The head of the 3 ← 0 band of ³⁹K³¹P

For the ³Σ⁻ state of ³⁹K³¹P, with electron spin ignored, let ρ = r/(3.056 Å) > 0 be the scaled bond length and z = 1 − 1/ρ. At rotational quantum number J, in cm⁻¹,

H_J = 0.1046(−d²/dρ² + J(J + 1)/ρ²) + V, V = 109800z² − 129000z³ − 95000z⁴ − 82000z⁵ + 2800000z⁶.

The constant B = 0.1046 belongs to the reduced mass 17.256 u. V was fitted to CCSD(T)/def2-TZVPP energies from 2.72 to 3.61 Å (rms error 0.7 cm⁻¹ about its unrounded minimum) and made to keep a single well outside that range; the rounded numbers define H_J.

Its eigenvalues are E(v, J), v = 0, 1, …. The R branch has lines R(J) = E(3, J + 1) − E(0, J). Find a J at which they stop rising and turn back, and prove it. All claims are about this model, not about experiment.

Bounds, including derived ones, are rounded outwards (lower ones down, upper ones up). Widths come from the rounded bounds, not all of which are printed.

An uncertified grid solution has rotational constants B₀ = 0.104266 and B₃ = 0.102246. With m = J + 1 the lines are then near 630.15 + 0.206512m − 0.00202m², highest at J ≈ 50.1. The centrifugal term −4Dm³, with D = 0.1046²/109800 = 9.96×10⁻⁸, moves this to 49.4, and the grid's own lines peak at J = 49. A proof needs opposite signs for

R(49) − R(48) = E(3, 50) − E(3, 49) − E(0, 49) + E(0, 48),
R(50) − R(49) = E(3, 51) − E(3, 50) − E(0, 50) + E(0, 49).

Upper bounds alone decide neither. Sharp lower bounds up to v = 3 need a rough one on v = 4. Sturm's theorem gives V ≥ 82300(z − 0.002)² − 2 on z < 1. This Kratzer potential has the exact levels 82300·0.998²·(1 − g/n²) − 2, with g = 82300/0.1046 = 786806.883 and n = v + ½ + √(g + (J + ½)²). Hence E(4, 48) ≥ 1064 (n = 892.846291), E(4, 49) ≥ 1074 (n = 892.901448), E(4, 50) ≥ 1084.2 (n = 892.957727) and E(4, 51) ≥ 1094.6 (n = 893.015128).

At J = 50, the 4 functions ρ^(1010 + k) exp(−1000ρ), k = 0, 1, 2, 3, have Ritz values θ = 372.1224, 582.6614, 791.1043, 997.4980, rounded up. The residuals (H − θᵢ)φᵢ of the Ritz vectors have the Gram matrix

G ≈ [1.55772, −8.52486, 0.267985, 0.971594; −8.52486, 47.7001, −11.8742, 3.33319; 0.267985, −11.8742, 122.287, −30.2694; 0.971594, 3.33319, −30.2694, 236.929].

The distances to 1084.2 are d = 712.078, 501.539, 293.096, 86.7020. Lehmann's lower bounds are the eigenvalues of the matrix form of Temple's formula,

θᵢδᵢⱼ − Gᵢⱼ/√(dᵢdⱼ) ≈ [372.1201, 0.0143, −0.0006, −0.0039; 0.0143, 582.5663, 0.0310, −0.0160; −0.0006, 0.0310, 790.6870, 0.1899; −0.0039, −0.0160, 0.1899, 994.7653],

namely E(0, 50) ≥ 372.1201, E(1, 50) ≥ 582.5662, E(2, 50) ≥ 790.6868 and E(3, 50) ≥ 994.7654.

The table's first two rows take their upper bounds from ρ^1010 to ρ^1013, times exp(−1000ρ), and each later row adds one power at either end. Widths of enclosures are relative to 2B = 0.2092, the spacing of lines near the band's origin. Bounds that are not printed are kept to 7 decimals. Lehmann's times leave out optimizing the Kratzer potential and the exponents.

lower bounds | width of E(0, 50) | width of E(3, 50) | R(49) − R(48) | R(50) − R(49) | time
Kratzer | 8320% | 45300% | [−113, 113] | [−113, 113] | 200 ms
Lehmann, 4 functions | 1.1% | 1310% | [−2.8, 2.8] | [−2.8, 2.8] | 30 ms
Lehmann, 6 functions | 0.0039% | 1280% | [−2.7, 2.7] | [−2.7, 2.7] | 30 ms
Lehmann, 8 functions | 9.6×10⁻⁵% | 2.7% | [−0.003, 0.009] | [−0.007, 0.005] | 40 ms
Lehmann, 10 functions | 4.8×10⁻⁵% | 0.077% | [0.00292, 0.00324] | [−0.00129, −0.00094] | 40 ms
Lehmann, 12 functions | 4.8×10⁻⁵% | 0.0028% | [0.003078, 0.003091] | [−0.001116, −0.001103] | 50 ms
Lehmann, 14 functions | 4.8×10⁻⁵% | 4.8×10⁻⁵% | [0.0030841, 0.0030845] | [−0.0011095, −0.0011091] | 60 ms

Both signs are first decided with 10 functions. The last row gives

J | E(0, J) | E(3, J + 1) | R(J)
48 | [351.5727989, 351.5727990] | [986.9427001, 986.9427002] | [635.3699011, 635.3699013]
49 | [361.7438367, 361.7438368] | [997.1168222, 997.1168223] | [635.3729854, 635.3729856]
50 | [372.1204662, 372.1204663] | [1007.4923424, 1007.4923425] | [635.3718761, 635.3718763]

So the R branch of ³⁹K³¹P turns back at J = 49, about 5.22 cm⁻¹ above the band's origin. The rigid estimate 50.1 is 1 line too late, and the corrected one, 49.4, names the right line.

Gaps and ratios use the printed bounds unless stated. Intermediate decimals and uncertified values are each rounded from full precision.